Choosing moments to bound the energy of an acyclic C₁₄H₁₆ hydrocarbon in the Pariser–Parr–Pople model

The molecule is C₁₄H₁₆, with the SMILES C=CC=CC(C(=C)C=C)=C(C=C)C=C. Its 14 carbons, numbered in that order, have one π orbital each, and the 13 bonds are 1–2–…–7, 8–9, 10–11–12, 13–14, 5–10, 6–8 and 10–13. The Hamiltonian is H = −Σ tᵢⱼhᵢⱼ + U Σ nᵢ↑nᵢ↓ + Σ Vᵢⱼ(nᵢ − 1)(nⱼ − 1), where hᵢⱼ = Σσ (c†ᵢσ cⱼσ + h.c.) hops along a bond. The hopping tᵢⱼ is 2.2 eV on 2–3, 4–5, 5–6, 6–8, 10–11 and 10–13, and 2.6 eV on the other bonds, with U = 11.13 eV. The geometry is idealized as flat, with bonds of 1.4 Å and 120° angles; 1–2–3–4, 2–3–4–5, 3–4–5–10, 4–5–6–8, 4–5–10–13, 5–6–8–9, 5–10–11–12 and 5–10–13–14 are trans. The last sum has each pair of atoms once. At r Å apart, Vᵢⱼ is the Mataga–Nishimoto form U/(1 + Ur/14.4) rounded to 0.01 eV, which at the shortest distances gives 5.35 eV at 1.40 Å, 3.87 eV at 2.425 Å and 3.52 eV at 2.80 Å.

E₀ is the lowest energy of this finite lattice model with 14 π electrons. Which of 11 families of constraints raise a lower bound on it most cheaply?

Bounds are rounded outwards (lower ones down, upper ones up). Unless stated otherwise, gaps and percentages come from the printed numbers.

The Hückel levels are ±5.320, ±3.994, ±3.923, ±2.600, ±2.500, ±1.723 and ±0.860 eV, so 14 free electrons close a shell below a gap of 1.720 eV, at a total of −41.84 eV. With the interaction, the best determinant found, which breaks spin symmetry with |n↑ − n↓| up to 0.66, gives E₀ ≤ −21.817 eV, and a matrix-product state of bond dimension 200 gives E₀ ≤ −25.404 eV. Their difference, 3.587 eV, serves as the correlation energy.

A ground state makes the matrix ⟨A†B⟩ positive semidefinite for A, B in any list of operators, and has ⟨A†(Σnᵢ − 14)⟩ = 0, so the least ⟨H⟩ under these conditions is a lower bound. The first list has 1, cᵢσ, nᵢ, nᵢ↑nᵢ↓, cᵢ↑cᵢ↓, the spins Sᵢ and their adjoints. Averaging over spin rotations and particle–hole conjugation leaves 427 unknown moments, and the bound is −41.841 eV, which up to rounding is no better than dropping the interaction. No state has the optimal moments found. They make atom 8 empty, single and double with probabilities p₀ = 0.000, p₁ = 1.000 and p₂ = 0.000, for which Cauchy–Schwarz limits √(⟨h₆₈⟩² + ⟨h₈₉⟩²) to √(8p₁)(√p₀ + √p₂) = 0.00, yet they have √(0.726² + 1.859²) = 2.00.

At atom 5 the equations of motion are
  [c₅↑, H] = −2.2c₄↑ − 2.2c₆↑ − 2.6c₁₀↑ + 11.13n₅↓c₅↑ + φc₅↑,
  [n₅↓c₅↑, H] = 11.13n₅↓c₅↑ + φn₅↓c₅↑ − 2.2(n₅↓c₄↑ − S⁻₅c₄↓ + c†₄↓c₅↑c₅↓) − 2.2(n₅↓c₆↑ − S⁻₅c₆↓ + c†₆↓c₅↑c₅↓) − 2.6(n₅↓c₁₀↑ − S⁻₅c₁₀↓ + c†₁₀↓c₅↑c₅↓),
where φ = 5.35(n₄ − 1) + 5.35(n₆ − 1) + 5.35(n₁₀ − 1) + 3.87(n₃ − 1) + … is the potential of the other atoms.
They suggest some of these 11 candidates, each taken together with adjoints, spin-rotated images and i ↔ j:
- Hubbard operators: nᵢ↓cᵢ↑ on the 14 atoms
- hops: Σσ c†ᵢσ cⱼσ on the 13 bonds
- spin-flip hops: c†ᵢ↑cⱼ↓ on the 13 bonds
- spin-dressed electrons: Sᶻᵢcⱼ↑ + S⁻ᵢcⱼ↓ on the 13 bonds
- charge-dressed electrons: nᵢcⱼ↑ on the 13 bonds
- pair-dressed holes: c†ⱼ↓cᵢ↑cᵢ↓ on the 13 bonds
- spin twists: Sᵢ×Sⱼ on the 13 bonds
- distant spin dressings: Sᶻᵢcₖ↑ + S⁻ᵢcₖ↓ on the 15 pairs i, k two bonds apart
- distant pair dressings: c†ₖ↓cᵢ↑cᵢ↓ on the 15 pairs i, k two bonds apart
- two-site density matrices: ρ ⪰ 0 on the 13 bonds
- stationarity conditions: ⟨[H, A†B]⟩ = 0, true of any eigenstate, for A and B of the form cᵢ↑ or nᵢ↓cᵢ↑

Each round tries every candidate left. The table gives the share of the remaining gap that it closes, and in brackets the moments that it adds. Of those that close at least 2% and a third of the round's largest share, the best per added moment is kept. A row ends when its family is kept. We stop after six rounds. Figures for sets whose bounds aren't printed use unrounded values.

candidate | round 1 | round 2 | round 3 | round 4 | round 5 | round 6
Hubbard operators | 80% (133) | 66% (120)
hops | 57% (312) | 38% (312) | 29% (312)
spin-flip hops | 15% (156) | 19% (156) | 0% (156) | 46% (141) | 31% (297) | 19% (252)
spin-dressed electrons | 0% (310) | 43% (297) | 29% (453) | 57% (453) | 48% (453)
charge-dressed electrons | 62% (310) | 35% (297) | 39% (453) | 33% (453) | 16% (453) | 24% (690)
pair-dressed holes | 56% (282) | 23% (282) | 6% (438) | 13% (423) | 12% (423) | 24% (690)
spin twists | 0% (78) | 13% (78) | 0% (78) | 34% (78)
distant spin dressings | 0% (377) | 10% (377) | 14% (557) | 36% (557) | 27% (557) | 27% (857)
distant pair dressings | 0% (404) | 4% (404) | 8% (584) | 7% (584) | 4% (584) | 4% (908)
two-site density matrices | 43% (13)
stationarity conditions | 0% (182) | 0% (182) | 0% (182) | 0% (182) | 0% (182) | 0% (182)

round | added | moments | largest block | seconds for the kept set | E₀ ≥ | gap/correlation energy
1 | two-site density matrices | 440 | 15 | 0.5 | −34.824 | 263%
2 | Hubbard operators | 560 | 28 | 0.6 | −28.651 | 91%
3 | hops | 872 | 28 | 1.1 | −27.713 | 64%
4 | spin twists | 950 | 28 | 1.5 | −26.922 | 42%
5 | spin-dressed electrons | 1403 | 54 | 2.5 | −26.198 | 22%
6 | spin-flip hops | 1655 | 54 | 3.9 | −26.047 | 18%

The spin-dressed electrons work together with the two-site density matrices: they raise the bound by under 0.001 eV in round 1, but by 4.086 eV in round 2. Once the two-site density matrices are in, the gain from pair-dressed holes falls from 9.133 eV to 2.208 eV. Leaving one family out of the final set multiplies its gap by 1.20 (two-site density matrices), 1.30 (Hubbard operators), 3.4 (hops), 1.08 (spin twists), 1.64 (spin-dressed electrons) and 1.23 (spin-flip hops).

Here are some uncertified moments of the optima found, beside the trial state's. Spin correlations are left out where the energy needn't fix them yet.

moment | round 1 | round 2 | round 6 | trial state
⟨n₁↑n₁↓⟩ | 0.078 | 0.112 | 0.125 | 0.127
⟨n₂↑n₂↓⟩ | 0.078 | 0.146 | 0.147 | 0.148
⟨n₃↑n₃↓⟩ | 0.063 | 0.141 | 0.145 | 0.147
⟨n₄↑n₄↓⟩ | 0.063 | 0.146 | 0.149 | 0.149
⟨n₅↑n₅↓⟩ | 0.043 | 0.155 | 0.162 | 0.162
⟨n₆↑n₆↓⟩ | 0.063 | 0.164 | 0.163 | 0.162
⟨n₇↑n₇↓⟩ | 0.063 | 0.109 | 0.123 | 0.127
⟨h₁₂⟩ | 1.452 | 1.558 | 1.595 | 1.642
⟨h₂₃⟩ | 1.305 | 0.892 | 0.747 | 0.660
⟨h₃₄⟩ | 1.318 | 1.434 | 1.492 | 1.546
⟨h₄₅⟩ | 1.107 | 0.912 | 0.811 | 0.683
⟨h₅₆⟩ | 0.866 | 0.784 | 0.725 | 0.619
⟨h₅,₁₀⟩ | 1.114 | 1.191 | 1.306 | 1.383
⟨h₆₇⟩ | 1.317 | 1.473 | 1.510 | 1.565
⟨S₁·S₂⟩ | – | – | −0.470 | −0.493
⟨S₂·S₃⟩ | – | – | −0.125 | −0.093
⟨S₃·S₄⟩ | – | – | −0.410 | −0.435
⟨S₄·S₅⟩ | – | – | −0.140 | −0.096
⟨S₅·S₆⟩ | – | – | −0.105 | −0.076
⟨S₅·S₁₀⟩ | – | – | −0.320 | −0.349

With the multipliers checked in interval arithmetic, the families kept give −26.047 ≤ E₀ ≤ −25.404 eV.